Six spin-½ fermions on Haldane's sphere at 2l = 8 with Gaussian repulsion in the n = 1 level, total spin 0

N = 6 spin-½ fermions share the 9 orbitals of one Landau level on a sphere, a finite shell with l = 4. That is the value 2l = 2 N − 4 of the Haldane–Rezayi ν = 1/2 state. With n_m the number of pairs of angular momentum 2l − m (spin triplets for odd m, singlets otherwise), and Haldane's pseudopotentials V_m as coefficients,
H = 0.655 n₀ + 0.584 n₁ + 0.525 n₂ + 0.475 n₃ + 0.434 n₄ + 0.401 n₅ + 0.376 n₆ + 0.36 n₇ + 0.352 n₈.
These are the rounded values for exp(−r²/8) in the n = 1 Landau level, with r the chord in magnetic lengths ℓ and radius √3. There is no neutralizing background. Bound the lowest energy E with total spin S = 0.

Bounds are rounded outwards (lower ones down, upper ones up), and the certificate's constant down. Gaps come from the printed numbers.

The 9 numbers n_m ≥ 0 sum to 15, of which S(S + 1)/2 + 3N(N − 2)/8 = 9 are triplets. Spread evenly over the pair states they give 7.68107, the mean energy of all 2,520 states with S = S_z = 0. The best S = 0 vector in 500 occupation states (50 ms) gives E ≤ 7.25759. Gaps to the upper bound are given as shares of the 0.42348 gained below that mean.

Minimizing ⟨H⟩ over mean n_m, under conditions that every state obeys, bounds E from below. The rank-k density multipole has the square G_k = 6 + 2 Σ R_k(m) n_m ≥ 0, where the 6j symbol in R_k(m) = 9(−1)^m{4 4 8−m; 4 4 k} makes it a polynomial in x = (8 − m)(9 − m)/40 − 1: R₁ = x, R₂ = (120 x² + 3 x − 40)/77. The spin density gives G′_k = 18 + 2 (Σ_triplet − 3 Σ_singlet) R_k n_m ≥ 0.
With G₁ alone, the minimum 7.25116 has n₂ = 29/6, n₃ = 9 and n₆ = 7/6, where R₁ ≈ 0.050, −0.250, −0.850 and G₁ = 0.
With G₁ and G₂ alone, the minimum 7.25506 has n₁ ≈ 2.81, n₂ = 160/57, n₃ ≈ 6.19 and n₆ = 182/57, where R₂ ≈ −0.255, −0.514, −0.432, 0.573 and G₁ = G₂ = 0.
With G₁, …, G₆ alone, the minimum 7.25527 has n₁ ≈ 2.44, n₂ ≈ 3.70, n₃ ≈ 5.75, n₆ ≈ 2.30 and n₇ ≈ 0.806, where R₆ ≈ −0.053, 0.210, −0.421, −0.514, −0.050 and G₁ = G₂ = G₆ = 0.
Each row gives the bound, and the multipole that its minimum violates most (relative to its constant term), both from unrounded n_m.
conditions | E ≥ | gap | worst multipole | time
G_k, k ≤ 1 | 7.25116 | 1.5% | G₂ = −5.4 | <1 ms
G_k, k ≤ 2 | 7.25506 | 0.60% | G₆ = −1.6 | <1 ms
G_k, k ≤ 3 | 7.25506 | 0.60% | G₆ = −1.6 | <1 ms
G_k, k ≤ 4 | 7.25506 | 0.60% | G₆ = −1.6 | <1 ms
G_k, k ≤ 5 | 7.25506 | 0.60% | G₆ = −1.6 | <1 ms
G_k, k ≤ 6 | 7.25527 | 0.55% | G′₅ = −2.0 | <1 ms
all G_k, G′_k | 7.25528 | 0.55% | all ≥ 0 | 2 ms
Onsager's choice, subtracting the potential's own multipole expansion, gives 7.24930 (gap 2.0%).

A rounded certificate for the full linear program subtracts
0.08357 G₁ + 0.000742 G₂ + 0.000129 G₆ + 0.000006 G′₅ + 0.000172 (triplets − 9)
from H, leaving the constant −0.5052060 and pair energies ≥ 0.5173620. So E ≥ 15·0.5173620 − 0.5052060 ≥ 7.25522. The best trial state's excess of 0.00237 over that sits, by unrounded values, in G₆ (34%), G₂ (34%), n₄ (17%) and n₅ (10%), with the other 5% in smaller terms. The unrounded certificate, which isn't printed, proves the stronger 7.25528.

For cubic O, O†O + OO† has no three-body part, so it constrains the n_m too. Its positivity for O = a†a†a† (T1: 18 blocks up to 3×3, 20 ms) leaves the bound as it is. Adding O = a†a†a (T2: 24 blocks up to 9×9, 60 ms) gives 7.25678 (gap 0.19%). In all, 7.25678 ≤ E ≤ 7.25759, with the lower bound from the run with T2, whose own certificate isn't printed.

The mean n_m at each optimum, and the structure factor from all the unrounded n_m (uncertified):
m | x | spread evenly | linear program | + T1, T2 | best trial
0 | 0.80 | 2.27 | 0 | 0.00 | 0.01
1 | 0.40 | 3.75 | 2.56 | 3.17 | 3.04
2 | 0.05 | 1.73 | 3.34 | 2.93 | 4.01
3 | −0.25 | 2.75 | 6.03 | 4.46 | 2.76
4 | −0.50 | 1.20 | 0 | 1.18 | 1.26
5 | −0.70 | 1.75 | 0 | 1.06 | 2.31
6 | −0.85 | 0.67 | 2.42 | 1.47 | 0.57
7 | −0.95 | 0.75 | 0.41 | 0.31 | 0.90
8 | −1.00 | 0.13 | 0.24 | 0.42 | 0.15
G_k/6 for k = 1, …, 8, linear program: 0, 0, 0.68, 1.68, 0.96, 0, 0.87, 1.33.
+ T1, T2: 0.00, 0.11, 0.74, 1.23, 0.82, 0.60, 0.77, 1.22.
Best trial: 0.00, 0.18, 0.66, 1.06, 1.19, 1.05, 0.78, 0.73.

The same conditions, spin by spin:
S | E ≥ | E ≤
0 | 7.25678 | 7.25759
1 | 7.25683 | 7.26337
2 | 7.25693 | 7.25868
3 | 7.25744 | 7.26723
No spin is excluded for the ground state. A Zeeman term −B S_z forces S = 3 when B > 0.01030.